Which excitation classes a density-matrix bound needs: 1,1-diborylethylene (C₂H₆B₂), (6e, 7o)

The model geometry is Cs, with these bond lengths in Å: C1–C2 1.34; B1–C2 1.56; B2–C2 1.54; C1–H1 1.08; C1–H2 1.08; B1–H3 1.17; B1–H4 1.17; B2–H5, B2–H6 1.17. Angles: B1–C2–C1 119°, B2–C2–C1 127°, H1–C1–C2 122°, H2–C1–C2 122°, H3–B1–C2 121°, H4–B1–C2 119°, H5–B2–C2 120°. Dihedrals: H5–B2–C2–C1 92°, B1–C2–C1–H1 180°, B2–C2–C1–H1 0°, H2–C1–C2–B1 0°, H3–B1–C2–C1 180°, H4–B1–C2–C1 0°. H is the Coulomb Hamiltonian of 6 electrons in the 7 natural orbitals of a ¹A′ CASSCF/cc-pVDZ solution, with 11 inner orbitals (10 a′, 1 a″) kept full. This finite model is defined by its integrals in double precision, and its lower bounds say nothing about the continuum.

Orbitals (Cs labels; main atomic weights):
1 (a′): σ(C1–C2, B1–C2); C2 2s 26%, C2 2p 23%, C1 2p 22%
2 (a′): σ(C1–C2, B1–C2); C2 2p 54%, C1 2p 17%
3 (a″): π(C1–C2); C2 2p 46%, C1 2p 46%
4 (a″): π*(C1–C2); C1 2p 54%, C2 2p 38%
5 (a′): σ*(C1–C2, B1–C2); C2 2s 34%, C1 2p 18%, C2 2p 16%
6 (a′): σ*(C1–C2, B1–C2); C2 2p 39%, B1 2p 22%, B1 2s 17%
7 (a″): π*(B1–C2); B1 2p 54%, C2 2p 11%, non-valence 32%

The determinant Φ with occupations |2220000⟩ lies at −128.5406 hartree. E is H's lowest singlet eigenvalue, in millihartree (mEh) from there, and −E will be called the correlation energy. If operators are sorted by whether each index is filled or empty in Φ, which classes tighten the lower bound?

Energy bounds are rounded outwards (lower ones down, upper ones up). The gaps and percentages that follow come from the printed numbers.

⟨H⟩ is linear in the one- and two-electron density matrices (the moments), so its minimum under conditions that every state obeys is a lower bound, here certified in interval arithmetic. The minimizing moments are called the optimum. With annihilators a, occupations n = a†a and their total N, ⟨B†B⟩ ≥ 0 for any linear combination B of monomials aa (D), a†a† (Q) or a†a (G). For aaa (T1) or a†aa (T2), the three-electron terms cancel in ⟨B†B + BB†⟩ ≥ 0. The moments are spin-invariant, and obey the sum rules ⟨X(N − 6)⟩ = ⟨XS_z⟩ = 0 for X = 1 or a†a.

Full CI (254 ¹A′ functions) gives a state Ψ with the leading weights |2220000⟩ 0.944, |2202000⟩ 0.030, |1211100⟩ 0.0037, |1120110⟩ 0.0031, |2111100⟩ 0.0030, |2111010⟩ 0.0022 and occupations 1.984, 1.980, 1.921, 0.072, 0.018, 0.015, 0.009. Ψ proves E ≤ −78.069 and is numerically exact, so a lower bound's gap to that is its own slack. DQG gives E ≥ −86.19 in 0.1 s, a gap of 8.121 mEh, or 10% of the correlation energy.

Write o for an annihilator on the filled orbitals 1, 2 and 3, and v for one on the empty 4, 5, 6 and 7. The column Φ has ⟨B†B⟩, or ⟨B†B + BB†⟩, in Φ for a monomial B on distinct spin orbitals. Moments are uncertified. Barring one class of monomials from the B of DQG gives:
class | monomials | Φ | E ≥ without it | factor on the gap
oo (D) | C(6,2) = 15 | 1 | −90.38 | ×1.52
ov (D) | 6×8 = 48 | 0 | −90.88 | ×1.58
vv (D) | C(8,2) = 28 | 0 | −91.22 | ×1.62
o†o† (Q) | C(6,2) = 15 | 0 | −88.77 | ×1.32
o†v† (Q) | 6×8 = 48 | 0 | −86.66 | ×1.06
v†v† (Q) | C(8,2) = 28 | 1 | −88.77 | ×1.32
o†o (G) | 6×6 = 36 | 0 | −104.8 | ×3.29
o†v (G) | 6×8 = 48 | 0 | −292 | ×26.3
v†o (G) | 8×6 = 48 | 1 | −284 | ×25.4
v†v (G) | 8×8 = 64 | 0 | −110.2 | ×3.96

Without vv, the optimum violates D, for example on orbitals 3 [π(C1–C2)], 4 [π*(C1–C2)] and 7 [π*(B1–C2)]. Take B₁ = a₃↓a₃↑, B₂ = a₄↓a₄↑ and B₃ = a₇↓a₇↑.
rounded mean of | Ψ | optimum
B₁†B₁ = n₃↑n₃↓ | 0.954 | 0.950
B₂†B₂ = n₄↑n₄↓ | 0.031 | 0.039
B₃†B₃ = n₇↑n₇↓ | 0.002 | 0.003
B₁†B₂ = a†₃↑a†₃↓a₄↓a₄↑ | −0.170 | −0.185
B₁†B₃ = a†₃↑a†₃↓a₇↓a₇↑ | −0.038 | −0.063
B₂†B₃ = a†₄↑a†₄↓a₇↓a₇↑ | 0.007 | −0.009
For B = B₁ + 3B₂ + 3B₃, the last column gives ⟨B†B⟩ = 0.950 + 9×0.039 + 9×0.003 − 6×0.185 − 6×0.063 − 18×0.009 = −0.322, against 0.129 in Ψ.

Without v†v†, the optimum violates Q, for example on orbitals 1 [σ(C1–C2, B1–C2)], 3 [π(C1–C2)] and 4 [π*(C1–C2)]. Take B₁ = a†₄↑a†₄↓, B₂ = a†₃↑a†₃↓ and B₃ = a†₁↑a†₁↓.
rounded mean of | Ψ | optimum
B₁†B₁ = (1−n₄↑)(1−n₄↓) = 1 − n₄↑ − n₄↓ + n₄↑n₄↓ | 0.959 | 0.957
B₂†B₂ = (1−n₃↑)(1−n₃↓) = 1 − n₃↑ − n₃↓ + n₃↑n₃↓ | 0.033 | 0.037
B₃†B₃ = (1−n₁↑)(1−n₁↓) = 1 − n₁↑ − n₁↓ + n₁↑n₁↓ | 0.003 | 0.006
B₁†B₂ = a₄↓a₄↑a†₃↑a†₃↓ = a†₃↑a†₃↓a₄↓a₄↑ | −0.170 | −0.181
B₁†B₃ = a₄↓a₄↑a†₁↑a†₁↓ = a†₁↑a†₁↓a₄↓a₄↑ | −0.013 | −0.038
B₂†B₃ = a₃↓a₃↑a†₁↑a†₁↓ = a†₁↑a†₁↓a₃↓a₃↑ | 0.003 | −0.002
For B = B₁ + 4B₂ + 4B₃, the last column gives ⟨B†B⟩ = 0.957 + 16×0.037 + 16×0.006 − 8×0.181 − 8×0.038 − 32×0.002 = −0.171, against 0.167 in Ψ.

Without o†v, the optimum violates G, for example on orbitals 2 [σ(C1–C2, B1–C2)], 3 [π(C1–C2)], 4 [π*(C1–C2)] and 6 [σ*(C1–C2, B1–C2)]. Take B₁ = a†₄↑a₃↑, B₂ = a†₃↓a₄↓ and B₃ = a†₂↑a₆↑.
rounded mean of | Ψ | optimum
B₁†B₁ = n₃↑(1−n₄↑) = n₃↑ − n₃↑n₄↑ | 0.959 | 0.922
B₂†B₂ = (1−n₃↓)n₄↓ = n₄↓ − n₃↓n₄↓ | 0.035 | 0.058
B₃†B₃ = (1−n₂↑)n₆↑ = n₆↑ − n₂↑n₆↑ | 0.006 | 0.044
B₁†B₂ = a†₃↑a₄↑a†₃↓a₄↓ = a†₃↑a†₃↓a₄↓a₄↑ | −0.170 | −0.227
B₁†B₃ = a†₃↑a₄↑a†₂↑a₆↑ = −a†₂↑a†₃↑a₆↑a₄↑ | 0.016 | 0.159
B₂†B₃ = a†₄↓a₃↓a†₂↑a₆↑ = −a†₂↑a†₄↓a₆↑a₃↓ | −0.004 | 0.006
For B = B₁ + 2B₂ − 2B₃, the last column gives ⟨B†B⟩ = 0.922 + 4×0.058 + 4×0.044 − 4×0.227 − 4×0.159 − 8×0.006 = −0.262, against 0.411 in Ψ.

Now add one three-index class to DQG. An eigenvalue is the least value of a condition's mean square over B with coefficients of norm 1, here at the DQG optimum (– if above −10⁻⁵).
class | monomials | Φ | eigenvalue | E ≥ | gap closed
ooo (T1) | C(6,3) = 20 | 1 | – | −86.19 | 0%
oov (T1) | C(6,2)×8 = 120 | 0 | −0.0037 | −85.03 | 14%
ovv (T1) | 6×C(8,2) = 168 | 0 | −0.0032 | −84.50 | 21%
vvv (T1) | C(8,3) = 56 | 1 | – | −86.19 | 0%
o†oo (T2) | 6×C(6,2) = 90 | 0 | −0.00046 | −86.18 | 0.1%
o†ov (T2) | 6×6×8 = 288 | 0 | −0.0035 | −84.75 | 18%
o†vv (T2) | 6×C(8,2) = 168 | 1 | – | −86.19 | 0%
v†oo (T2) | 8×C(6,2) = 120 | 1 | – | −86.19 | 0%
v†ov (T2) | 8×6×8 = 384 | 0 | −0.0046 | −83.46 | 34%
v†vv (T2) | 8×C(8,2) = 224 | 0 | −0.0020 | −85.98 | 2.6%

Within v†ov, the DQG optimum violates T2, for example on orbitals 3 [π(C1–C2)], 4 [π*(C1–C2)] and 5 [σ*(C1–C2, B1–C2)]. Take B₁ = a†₅↓a₄↑a₃↓ and B₂ = a†₅↑a₄↑a₃↑ (braces are anticommutators).
rounded mean of | Ψ | DQG
{B₁†, B₁} = n₃↓n₄↑(1−n₅↓) + (1−n₃↓)(1−n₄↑)n₅↓ = n₅↓ + n₃↓n₄↑ − n₃↓n₅↓ − n₄↑n₅↓ | 0.0039 | 0.0010
{B₂†, B₂} = n₃↑n₄↑(1−n₅↑) + (1−n₃↑)(1−n₄↑)n₅↑ | 0.0024 | 0.0007
{B₁†, B₂} = −[n₄↑ + (1−n₄↑)]a†₃↓a†₅↑a₅↓a₃↑ = −a†₃↓a†₅↑a₅↓a₃↑ | −0.0012 | −0.0019
In the last column the cross term's size exceeds the Cauchy–Schwarz limit √(0.0010×0.0007) = 0.0008. For B = B₁ + B₂, ⟨B†B + BB†⟩ = 0.0010 + 0.0007 − 2×0.0019 = −0.0021, against 0.0039 in Ψ. Alone, this 2×2 block gives E ≥ −86.15, closing 0.5% of the gap.

Two classes in the same B also bring their cross terms. The best six of the 21 pairs within T1 or T2:
pair | their separate shares | E ≥ | gap closed
o†vv with v†ov | 0% and 34% | −81.72 | 55%
o†ov with v†vv | 18% and 2.6% | −81.91 | 53%
o†oo with v†ov | 0.1% and 34% | −82.10 | 50%
o†ov with v†ov | 18% and 34% | −82.28 | 48%
v†ov with v†vv | 34% and 2.6% | −83.04 | 39%
oov with ovv | 14% and 21% | −83.09 | 38%

Across o†vv and v†ov, the DQG optimum violates T2, for example on orbitals 1 [σ(C1–C2, B1–C2)], 3 [π(C1–C2)], 4 [π*(C1–C2)], 5 [σ*(C1–C2, B1–C2)] and 7 [π*(B1–C2)]. Take B₁ = a†₁↓a₇↑a₄↑, B₂ = a†₅↓a₇↑a₃↑ and B₃ = a†₅↓a₄↑a₃↑.
rounded mean of | Ψ | DQG
{B₁†, B₁} = (1−n₁↓)n₄↑n₇↑ + n₁↓(1−n₄↑)(1−n₇↑) = n₁↓ − n₁↓n₄↑ − n₁↓n₇↑ + n₄↑n₇↑ | 0.9544 | 0.9533
{B₂†, B₂} = n₃↑(1−n₅↓)n₇↑ + (1−n₃↑)n₅↓(1−n₇↑) | 0.0033 | 0.0021
{B₃†, B₃} = n₃↑n₄↑(1−n₅↓) + (1−n₃↑)(1−n₄↑)n₅↓ | 0.0017 | 0.0004
{B₁†, B₂} = [n₇↑ + (1−n₇↑)]a†₄↑a†₅↓a₃↑a₁↓ = a†₄↑a†₅↓a₃↑a₁↓ | −0.0350 | −0.0388
{B₁†, B₃} = [n₄↑ + (1−n₄↑)]a†₅↓a†₇↑a₃↑a₁↓ = a†₅↓a†₇↑a₃↑a₁↓ | 0.0210 | 0.0246
{B₂†, B₃} = [n₃↑(1−n₅↓) − (1−n₃↑)n₅↓]a†₇↑a₄↑ = (n₃↑ − n₅↓)a†₇↑a₄↑ | −0.0007 | 0.0003
For B = B₁ + 9B₂ − 12B₃, the last column gives ⟨B†B + BB†⟩ = 0.9533 + 81×0.0021 + 144×0.0004 − 18×0.0388 − 24×0.0246 − 216×0.0003 = −0.1726, against 0.4837 in Ψ. Alone, this 3×3 block gives E ≥ −86.09, closing 1.2% of the gap.

Across o†ov and v†vv, the DQG optimum violates T2, for example on orbitals 2 [σ(C1–C2, B1–C2)], 3 [π(C1–C2)], 4 [π*(C1–C2)] and 5, 6 [σ*(C1–C2, B1–C2)]. Take B₁ = a†₄↓a₆↑a₅↑ and B₂ = a†₃↓a₆↑a₂↑.
rounded mean of | Ψ | DQG
{B₁†, B₁} = (1−n₄↓)n₅↑n₆↑ + n₄↓(1−n₅↑)(1−n₆↑) = n₄↓ − n₄↓n₅↑ − n₄↓n₆↑ + n₅↑n₆↑ | 0.0322 | 0.0333
{B₂†, B₂} = n₂↑(1−n₃↓)n₆↑ + (1−n₂↑)n₃↓(1−n₆↑) | 0.0029 | 0.0002
{B₁†, B₂} = [n₆↑ + (1−n₆↑)]a†₃↓a†₅↑a₄↓a₂↑ = a†₃↓a†₅↑a₄↓a₂↑ | −0.0048 | −0.0065
In the last column the cross term's size exceeds the Cauchy–Schwarz limit √(0.0333×0.0002) = 0.0026. For B = B₁ + 4B₂, ⟨B†B + BB†⟩ = 0.0333 + 16×0.0002 − 8×0.0065 = −0.0155, against 0.0402 in Ψ. Alone, this 2×2 block gives E ≥ −86.16, closing 0.4% of the gap.

From the best pair, classes are added according to the eigenvalue that they expose at the last optimum.
added | eigenvalue | spin-adapted operators | E ≥ | gap over −E | DQG gap closed | seconds
o†vv, v†ov | −0.0058 | 210 | −81.72 | 4.7% | 55% | 0.4
o†ov | −0.0019 | 318 | −80.58 | 3.2% | 69% | 0.8
o†oo | −0.00090 | 354 | −79.591 | 1.9% | 81% | 0.8
v†vv | −0.00042 | 442 | −78.736 | 0.85% | 92% | 1.5
v†oo | −0.00008 | 490 | −78.292 | 0.29% | 97% | 1.8
ooo, oov, ovv, vvv | not calculated | 637 | −78.289 | 0.28% | 97% | 1.5

With 33% of the operators, o†vv and v†ov bring 57% of what all of T1 and T2 bring.